A lower bound from overlapping impurity models for a C₁₂H₁₂ cation with one pentagon in the Hubbard model

The neutral parent is C₁₂H₁₂, with the SMILES [CH2]C(=C)C(=C)C([CH2])=C1C=CC=C1. Its 12 carbons, numbered in that order, have one π orbital each, and the 12 bonds are 1–2–3, 4–5, 6–7, 8–9–10–11–12, 2–4, 4–6, 6–8 and 8–12. The Hamiltonian is H = −t Σ hᵢⱼ + U Σ nᵢ↑nᵢ↓, where hᵢⱼ = Σσ (c†ᵢσ cⱼσ + h.c.) hops along a bond. Here t = 1 and U = 4, so energies are in units of t.

We bound E₀, the lowest energy of this finite lattice model with 11 π electrons, by writing H as small impurity models plus free electrons.

Bounds are rounded outwards (lower ones down, upper ones up). Gaps and their percentages come from the printed numbers.

The Hückel levels are −2.300, −1.924, −1.325, −0.714, −0.618, −0.389, 0, 0.573, 1.095, 1.618, 1.749 and 2.237, so 11 free electrons leave an open shell, with one in the orbital at −0.389. The best determinant found gives −6.255 and a Lanczos vector of spin 3/2 over 731,808 determinants gives E₀ ≤ −7.522. The difference, 1.267, serves as the correlation energy.

Let P be the spin-summed density matrix of free electrons at a temperature τ. For τ = 0.7, the best of seven tried for single atoms, the chemical potential is −0.23 and the occupations, each rounded from its full value, are 1.90, 1.84, 1.65, 1.33, 1.27, 1.11, 0.84, 0.48, 0.26, 0.13, 0.11 and 0.06. In P, atom i is tied to just one other orbital, its bath fᵢ ∝ Σ Pᵢⱼcⱼ over j ≠ i. Since 4n↑n↓ = 2(n − 1)² + 2(n − 1), we take from H, for each atom, the two-orbital piece 2(nᵢ − 1)² − vΣσ(c†ᵢσfᵢσ + h.c.) + a(nᵢ − 1) + b(Σσ f†ᵢσfᵢσ − 1), with fᵢ normalized. What remains has no interaction, and the lowest energies of all the parts add up to a lower bound, although the fᵢ overlap. A piece's lowest energy is taken over all electron numbers. Below, fᵢ is row i of 100P, rounded and without its smallest entries, for the first of the equivalent atoms; v, a and b are tuned; and the slack is the piece's mean in the symmetry-averaged trial state less its bound.

atoms | fᵢ ∝ | v | a | b | energy ≥ | slack
1, 3 | 50c₂ − 5c₅ + 4c₃ − 4c₆ | 0.33 | 1 | 0.14 | −0.2296 | 0.133
2 | 50c₁ + 50c₃ + 40c₄ − 4c₇ − 3c₈ | 0.94 | 0.8 | 0.24 | −1.1563 | 0.187
4 | 51c₅ + 41c₆ + 40c₂ − 4c₉ − 4c₁₂ + 3c₇ | 0.64 | 0.83 | 0.27 | −0.6478 | 0.154
5 | 51c₄ − 6c₇ − 5c₁ − 5c₃ − 4c₈ + 3c₆ | 0.41 | 0.97 | 0.2 | −0.3249 | 0.078
6 | 51c₇ + 41c₄ + 41c₈ − 5c₁₀ − 5c₁₁ − 4c₁ − 4c₃ + 3c₅ + 3c₉ + 3c₁₂ | 0.78 | 0.72 | 0.09 | −0.8856 | 0.176
7 | 51c₆ − 6c₅ − 5c₉ − 5c₁₂ − 4c₂ + 3c₄ + 3c₈ | 0.29 | 0.95 | 0.12 | −0.1880 | 0.113
8 | 45c₉ + 45c₁₂ + 41c₆ − 4c₅ − 3c₂ + 3c₇ | 0.65 | 0.9 | 0.38 | −0.6605 | 0.185
9, 12 | 49c₁₀ + 45c₈ − 5c₇ − 4c₄ + 3c₆ − 3c₁₂ | 0.52 | 0.9 | 0.29 | −0.4670 | 0.159
10, 11 | 49c₉ + 48c₁₁ − 5c₆ | 0.62 | 0.85 | 0.38 | −0.6091 | 0.155

The 12 pieces add up to at least −6.4745. H's one-body matrix less theirs has eigenvalues e = −2.028, −1.596, −1.159, −1.056, −1.055, −1.053, −1.050, −1.049, −1.047, −1.039, −0.981 and −0.476, and the remainder is Σ e(n − 1) over those orbitals, plus (U/2)(11 − 12) = −2. With 11 electrons Σ e(n − 1) is at least −1.252, so E₀ ≥ −2 − 1.252 − 6.4745 = −9.7265. The 12 pieces' slacks add up to 1.787, which is 81% of the 2.2045 between this and the upper bound.

With P unrounded, τ sets how far the baths reach. A piece can also be a bond with its baths (orthogonalized to it and each other), any one-body terms and tuned shares of U. Each bound is found and verified in about 0.5 s for atoms and 2.4 s for bonds, and gaps are shares of the correlation energy.

τ | neighbours' share of Σ Pᵢⱼ², i ≠ j | E₀ ≥ from 12 atoms | gap | E₀ ≥ from 12 bonds | gap
0.1 | 87% | −10.129 | 206% | −8.816 | 102%
0.2 | 91% | −9.884 | 186% | −8.761 | 98%
0.3 | 94% | −9.803 | 180% | −8.715 | 94%
0.5 | 97% | −9.698 | 172% | −8.633 | 88%
0.7 | 99% | −9.675 | 170% | −8.578 | 83%
1 | 99% | −9.701 | 172% | −8.549 | 81%
2 | 99.9% | −9.803 | 180% | −8.589 | 84%

At τ = 1, the 16 connected triples with their baths (up to six orbitals, 73 s) give E₀ ≥ −8.033, a gap of 40%. Without baths, the bounds and gaps are −14.019 (513%) for atoms, −11.621 (324%) for bonds, −9.766 (177%) for triples and −8.553 (81%) for connected sets of four. At best, −8.033 ≤ E₀ ≤ −7.522. At other U, the best of those temperatures give:

U | best determinant | E₀ ≤ | τ | E₀ ≥ from atoms | gap | τ | E₀ ≥ from bonds | gap
0.5 | −12.8550 | −12.9043 | 0.1 | −13.1493 | 497% | 0.1 | −12.9628 | 119%
1 | −11.571 | −11.771 | 0.2 | −12.284 | 257% | 0.1 | −11.937 | 83%
2 | −9.207 | −9.858 | 0.2 | −11.062 | 185% | 0.5 | −10.420 | 86%
8 | −3.970 | −5.311 | 2 | −8.244 | 219% | 2 | −6.689 | 103%